Replacing the long-range repulsion in a C₁₂H₁₂ non-Kekulé diradical with one square by a short-range lower bound

The molecule is C₁₂H₁₂, with the SMILES [CH2]C=C1C=C(C([CH2])=C)C1=CC=C. Its 12 carbons, numbered in that order, have one π orbital each, and the 12 bonds are 1–2–…–7, 9–10–11–12, 3–9, 5–9 and 6–8. The Hamiltonian is H = −t Σ hᵢⱼ + U Σ nᵢ↑nᵢ↓ + Σ Vᵢⱼ(nᵢ − 1)(nⱼ − 1), where hᵢⱼ = Σσ (c†ᵢσ cⱼσ + h.c.) hops along a bond. Here t = 2.4 eV and U = 8 eV. The geometry is idealized as flat, with bonds of 1.4 Å, regular rings, radial bonds from the rings and 120° angles in the chains; 1–2–3–9, 4–5–6–8, 5–9–10–11 and 9–10–11–12 are trans. The last sum has each pair of atoms once. At r Å apart, Vᵢⱼ is the screened form U/(2√(1 + 0.6117r²)) rounded to 0.01 eV, which at the shortest distances gives 2.70 eV at 1.40 Å, 2.17 eV at 1.98 Å and 1.87 eV at 2.42 Å.

E₀ is the lowest energy of this finite Pariser–Parr–Pople model with 12 π electrons. How much of the repulsion can a short-range model keep, while staying below it as an operator?

Bounds are rounded outwards (lower ones down, upper ones up), and the uniform repulsion W is rounded down. Errors come from the printed numbers.

Up to one-body terms the repulsion is ½Σᵢⱼ Vᵢⱼnᵢnⱼ, with Vᵢᵢ = U. Some of its rows are:
atom 1: 8.00, 2.70, 1.87, 1.53, 1.15, 0.89, 0.81, 0.76, 1.28, 1.04, 1.05, 0.83
atom 2: 2.70, 8.00, 2.70, 1.77, 1.42, 1.03, 0.89, 0.89, 1.77, 1.42, 1.44, 1.06
atom 3: 1.87, 2.70, 8.00, 2.70, 2.17, 1.42, 1.15, 1.15, 2.70, 1.77, 1.53, 1.09
atom 4: 1.53, 1.77, 2.70, 8.00, 2.70, 1.77, 1.53, 1.28, 2.17, 1.42, 1.15, 0.89
atom 5: 1.15, 1.42, 2.17, 2.70, 8.00, 2.70, 1.87, 1.87, 2.70, 1.77, 1.28, 0.99
atom 6: 0.89, 1.03, 1.42, 1.77, 2.70, 8.00, 2.70, 2.70, 1.77, 1.42, 1.04, 0.87

Put xᵢ = nᵢ − 1, so that Σxᵢ = 0; all eigenvalues below are on such neutral vectors. If V − W is positive semidefinite on them, dropping ½x·(V − W)x can only lower the energy. This is Onsager's argument, and it leaves the repulsion W and a one-body potential. The simpler model's ground state, tried in the full H, also gives an upper bound. A uniform on-site W can be as large as V's least eigenvalue, 4.561 eV, whose charge pattern is (0.08, −0.20, 0.44, −0.33, 0.48, −0.32, 0.10, 0.09, −0.50, 0.23, −0.08, 0.01). With W = 4.56 eV, the dropped term's mean in H's numerical ground state is spread over V's eigenvectors as follows.

eigenvalue v | ⟨x²⟩ along it | ½(v − 4.56)⟨x²⟩
4.561 | 0.5244 | 0.0003
4.789 | 0.4896 | 0.056
4.889 | 0.5073 | 0.083
5.170 | 0.4445 | 0.136
5.359 | 0.4047 | 0.162
5.635 | 0.3379 | 0.182
5.977 | 0.2246 | 0.159
6.414 | 0.2167 | 0.201
7.820 | 0.1310 | 0.214
9.556 | 0.0677 | 0.169
10.434 | 0.0533 | 0.157

A small semidefinite program then chooses, for each of three ranges, a W that is positive semidefinite on neutral vectors and makes that mean nearly least, and V − W ⪰ 0 is checked exactly after rounding. The longest-ranged W is not shown. The table has each entry where some W isn't 0.

atom or pair | V | W on-site | W up to one bond
1 | 8.00 | 5.76 | 6.51
2 | 8.00 | 4.44 | 6.01
3 | 8.00 | 4.42 | 5.11
4 | 8.00 | 4.63 | 5.49
5 | 8.00 | 4.60 | 5.37
6 | 8.00 | 4.16 | 5.38
7 | 8.00 | 5.96 | 5.91
8 | 8.00 | 5.81 | 5.90
9 | 8.00 | 4.38 | 5.11
10 | 8.00 | 4.99 | 5.63
11 | 8.00 | 4.45 | 5.54
12 | 8.00 | 5.74 | 6.07
1–2 | 2.70 | 0 | 1.03
2–3 | 2.70 | 0 | 0.47
3–4 | 2.70 | 0 | 0.24
3–9 | 2.70 | 0 | 0.19
4–5 | 2.70 | 0 | 0.40
5–6 | 2.70 | 0 | 0.41
5–9 | 2.70 | 0 | 0.26
6–7 | 2.70 | 0 | 0.42
6–8 | 2.70 | 0 | 0.47
9–10 | 2.70 | 0 | 0.45
10–11 | 2.70 | 0 | 0.46
11–12 | 2.70 | 0 | 0.64

Each interacting model's energy is certified by Barta's inequality in Lieb's cone of spin-reflection-positive states, in about 6.5 s. The best determinant found, with Sᶻ = 1, gives −19.500 eV, which is 1.828 eV above the last row's upper bound. Errors are measured from that bound, as shares of this correlation energy.

W | largest eigenvalue of V − W | dropped term's mean in H's state | Σ⟨nᵢ↑nᵢ↓⟩ in the simpler model | E₀ ≥ | E₀ ≤ | lower bound's error
none (Hartree) | 10.43 | 9.274 | degenerate | −33.611 | – | 672%
uniform on-site | 5.87 | 1.519 | 1.89 | −22.978 | −21.178 | 90%
on-site | 5.47 | 1.063 | 1.82 | −22.481 | −21.226 | 63%
up to one bond | 3.92 | 0.470 | 1.76 | −21.824 | −21.301 | 27%
up to two bonds | 1.79 | 0.266 | 1.73 | −21.601 | −21.321 | 15%
all of V | 0.00 | 0.000 | 1.70 | −21.329 | −21.328 | –

Cutting V off in the fluctuations x, while keeping the one-body potential, isn't safe. Taking U alone or U and the bonds' Vᵢⱼ as W leaves least eigenvalues of −3.44 and −3.83 eV in V − W, and gives energies of about −17.522 and −21.091 eV, both above E₀.